Two electrons in an elliptic quantum dot

Two electrons in a trap with frequencies 1 and 2 have the relative Hamiltonian H = p² + ¼[x² + 4y²] + λ/r on ℝ², in oscillator units, with λ = 20. E₁ ≤ E₂ ≤ … are its triplet levels that are odd in x and even in y.

Bounds, including ρ, are rounded outwards (lower ones down, upper ones up). Gaps come from the printed numbers.

At λ = 0, the levels (i + ½) + 2(j + ½), with i odd and j even, begin with 2.5 at (1, 0), 4.5 at (3, 0), 6.5 at (1, 2), 6.5 at (5, 0), 8.5 at (3, 2), 8.5 at (7, 0), 10.5 at (1, 4), 10.5 at (5, 2), 10.5 at (9, 0) and 12.5 at (3, 4). The tangent 20/r ≥ 30/3.5 − 10r²/3.5³ takes 0.9329 off each squared trap frequency, leaving modes 0.2590 and 1.7513. So E₁ ≥ 9.835 from 8.5714 + 1.5 × 0.2590 + 0.5 × 1.7513 and E₂ ≥ 10.353 from 8.5714 + 3.5 × 0.2590 + 0.5 × 1.7513.

Trial functions are rᵏ cos lθ exp(−0.35r²), with θ the angle from the x axis and |l| ≤ k ≤ D. H sends rᵏ to (l² − k²)rᵏ⁻² + λrᵏ⁻¹ + (1.4k + 1.4)rᵏ + (0.51 − 0.75 cos²θ)rᵏ⁺², and between l = 1, 3 and 5, cos²θ has diagonal 3/4, 1/2, 1/2 and couplings 1/4 and 1/4.

Levels rise with λ, and if Eₙ₊₁ ≥ ρ, a state with mean η < ρ and variance σ² proves Eₙ ≥ η − σ²/(ρ − η). So start from E₁₀ ≥ 12.5, and raise λ while the Ritz value of E₉ (D = 28) stays under that.
λ | Ritz values just below η | η − σ²/(ρ − η) | from here on
4 | 9.97, 10.29, 11.81, 12.07 | 12.2839 − (1.9×10⁻⁸)/(12.5 − 12.2839) | E₉ ≥ 12.283
4 | 8.47, 9.97, 10.29, 11.81 | 12.0654 − (1.4×10⁻⁸)/(12.283 − 12.0654) | E₈ ≥ 12.065
4.5 | 8.40, 8.70, 10.15, 10.50 | 11.9661 − (1.2×10⁻⁹)/(12.065 − 11.9661) | E₇ ≥ 11.966
8 | 8.19, 9.77, 10.13, 11.37 | 11.8846 − (4.7×10⁻⁹)/(11.966 − 11.8846) | E₆ ≥ 11.884
9 | 6.89, 8.57, 10.14, 10.50 | 11.7138 − (4.4×10⁻¹⁰)/(11.884 − 11.7138) | E₅ ≥ 11.713
12 | 7.97, 9.66, 11.21 | 11.5681 − (4.3×10⁻¹⁰)/(11.713 − 11.5681) | E₄ ≥ 11.568
12.5 | 8.15, 9.84 | 11.3845 − (1.7×10⁻¹⁰)/(11.568 − 11.3845) | E₃ ≥ 11.384
17 | 9.61 | 11.3005 − (5.8×10⁻¹¹)/(11.384 − 11.3005) | E₂ ≥ 11.3

At λ = 20, take ρ = 11.3. The same inequality, Temple's, now bounds E₁ from the unrounded η and σ². E₁'s gap is relative to its Coulomb shift 8.01.
D | functions | E₁ | σ² for E₁ | gap | time
4 | 6 | [−13.87, 11.16] | 3.7 | 312% | 7 ms
6 | 12 | [9.14, 10.65] | 0.99 | 19% | 10 ms
8 | 20 | [10.26, 10.53] | 0.20 | 3.4% | 10 ms
12 | 42 | [10.5022, 10.5061] | 0.0030 | 0.049% | 20 ms
16 | 72 | [10.505838, 10.505867] | 2.2×10⁻⁵ | 0.00036% | 50 ms
24 | 156 | [10.505865793, 10.505865794] | 4.6×10⁻¹⁰ | 1.2×10⁻⁸% | 90 ms
Neither 4.5 nor 10.353 could have served as Temple's ρ for E₁. E₁'s trial state has weights 0.6507, 0.2756, 0.0629, 0.0095, 0.0011, 0.0001 in l = 1, 3, 5, 7, 9, 11, and under 0.0001 in each other l.